Sharing the kinetic energy among the terms of the potential 4r² + r³ + r⁴ in two dimensions

In the continuum in two dimensions, H = −∇² + V(r) (ħ = 1, mass ½), with V(r) = 4r² + r³ + r⁴. Bound the lowest level E for |m| = 1, |m| = 2 and |m| = 4 by splitting H into three one-term problems. Errors, in brackets, are relative to the kinetic energy.

Bounds are rounded outwards (lower ones down, upper ones up), and the scaled levels ε are rounded down. Errors come from the printed numbers.

Give each term a share x of T = −∇². The lowest level of a sum is at least the sum of the lowest levels, which by scaling are 2√x ε for 4r², x^(3/5) ε for r³ and x^(2/3) ε for r⁴. Each ε is the level for coefficients of unit size. It depends on λ, where the centrifugal term is (λ² − ¼)/r². For r², ε = 2 + 2λ. Validated node counts bound ε from below in the other cases. The best shares make ⟨T⟩ equal in the pieces' own ground states. Next, λ²/r² can have its own shares y, so that a piece's kinetic part is proportional to x(−d²/dr² − 1/(4r²)) + yλ²/r², and its own λ is λ√(y/x). The best y make the pieces agree on ⟨1/r²⟩ too. Moments are uncertified, as is a piece's slack, which is its energy in the true state minus its lowest level. Errors are measured from the middle of the true level's interval.

For |m| = 1, λ = 1, and the true level has 9.91630 < E < 9.91631, ⟨T⟩ ≈ 5.52 and ⟨1/r²⟩ ≈ 2.67. With ε = 4, 4.78991 and 5.39422, equal shares give 4.6188 + 2.4777 + 2.5933, or E ≥ 9.68 (4.3%), and ⟨T⟩ ≈ 6.93, 4.46 and 5.19. Shares 0.527, 0.196 and 0.277 give 5.8076 + 1.8017 + 2.2922, or E ≥ 9.901 (0.28%), with ⟨T⟩ ≈ 5.51, 5.52 and 5.52, and ⟨1/r²⟩ ≈ 2.76, 2.63 and 2.54. With both kinds of share:
term | x | y | own λ | ε | level | ⟨1/r²⟩ | share of slack
4r² | 0.5 | 0.559 | 1.0574 | 4.11471 | 5.81908 | 2.68 | 47%
r³ | 0.2 | 0.19 | 0.97468 | 4.72049 | 1.79724 | 2.67 | 1%
r⁴ | 0.3 | 0.251 | 0.91469 | 5.11325 | 2.29145 | 2.67 | 52%
This sums to E ≥ 9.9077 (0.16%), so y removes 44% of the error. The radial function r exp(−½(r/b)²) has ⟨H⟩ ≈ 2/b² + 8b² + 3.32335b³ + 6b⁴. At b = 0.601 that is 5.5371 + 2.8896 + 0.7214 + 0.7828, so E ≤ 9.931 (0.27%). The radial function r exp(−½(r/b)^2.2) has ⟨H⟩ ≈ 2.3805/b² + 6.74494b² + 2.54234b³ + 4.138b⁴. At b = 0.656 that is 5.53172 + 2.90259 + 0.71770 + 0.76631, so E ≤ 9.9184 (0.038%).

For |m| = 2, λ = 2, and the true level has 15.42074 < E < 15.42075, ⟨T⟩ ≈ 8.70 and ⟨1/r²⟩ ≈ 1.41. With ε = 6, 7.64711 and 8.92808, equal shares give 6.928 + 3.956 + 4.292, or E ≥ 15.17 (2.9%), and ⟨T⟩ ≈ 10.4, 7.12 and 8.58. Shares 0.477, 0.202 and 0.321 give 8.2878 + 2.9289 + 4.1856, or E ≥ 15.402 (0.22%), with ⟨T⟩ ≈ 8.69, 8.70 and 8.69, and ⟨1/r²⟩ ≈ 1.45, 1.40 and 1.36. With both kinds of share:
term | x | y | own λ | ε | level | ⟨1/r²⟩
4r² | 0.43 | 0.501 | 2.1588 | 6.31762 | 8.28548 | 1.41
r³ | 0.21 | 0.199 | 1.9469 | 7.49029 | 2.93650 | 1.41
r⁴ | 0.36 | 0.3 | 1.8257 | 8.28266 | 4.19152 | 1.41
This sums to E ≥ 15.4135 (0.083%), so y removes 61% of the error. The radial function r² exp(−½(r/b)^2.2) has ⟨H⟩ ≈ 3.67683/b² + 9.81595b² + 4.26481b³ + 7.84916b⁴. At b = 0.65 that is 8.70256 + 4.14724 + 1.17122 + 1.40112, so E ≤ 15.4222 (0.017%).

For |m| = 4, λ = 4, and the true level has 27.23367 < E < 27.23368, ⟨T⟩ ≈ 15.7 and ⟨1/r²⟩ ≈ 0.768. With ε = 10, 13.8888 and 17.0776, equal shares give 11.547 + 7.184 + 8.210, or E ≥ 26.94 (1.9%), and ⟨T⟩ ≈ 17.3, 12.9 and 16.4. Shares 0.408, 0.207 and 0.385 give 12.7750 + 5.3982 + 9.0379, or E ≥ 27.211 (0.14%), with ⟨T⟩ ≈ 15.7, 15.6 and 15.7, and ⟨1/r²⟩ ≈ 0.783, 0.766 and 0.752. With both kinds of share:
term | x | y | own λ | ε | level | ⟨1/r²⟩
4r² | 0.35 | 0.424 | 4.4026 | 10.8051 | 12.78477 | 0.768
r³ | 0.21 | 0.206 | 3.9617 | 13.764 | 5.39605 | 0.768
r⁴ | 0.44 | 0.37 | 3.6680 | 15.6394 | 9.04736 | 0.768
This sums to E ≥ 27.2281 (0.036%), so y removes 75% of the error. The radial function r⁴ exp(−½(r/b)^2.2) has ⟨H⟩ ≈ 6.377924/b² + 15.704705b² + 8.29805b³ + 18.2198b⁴. At b = 0.638 that is 15.66888 + 6.39251 + 2.15495 + 3.01874, so E ≤ 27.2351 (0.0091%).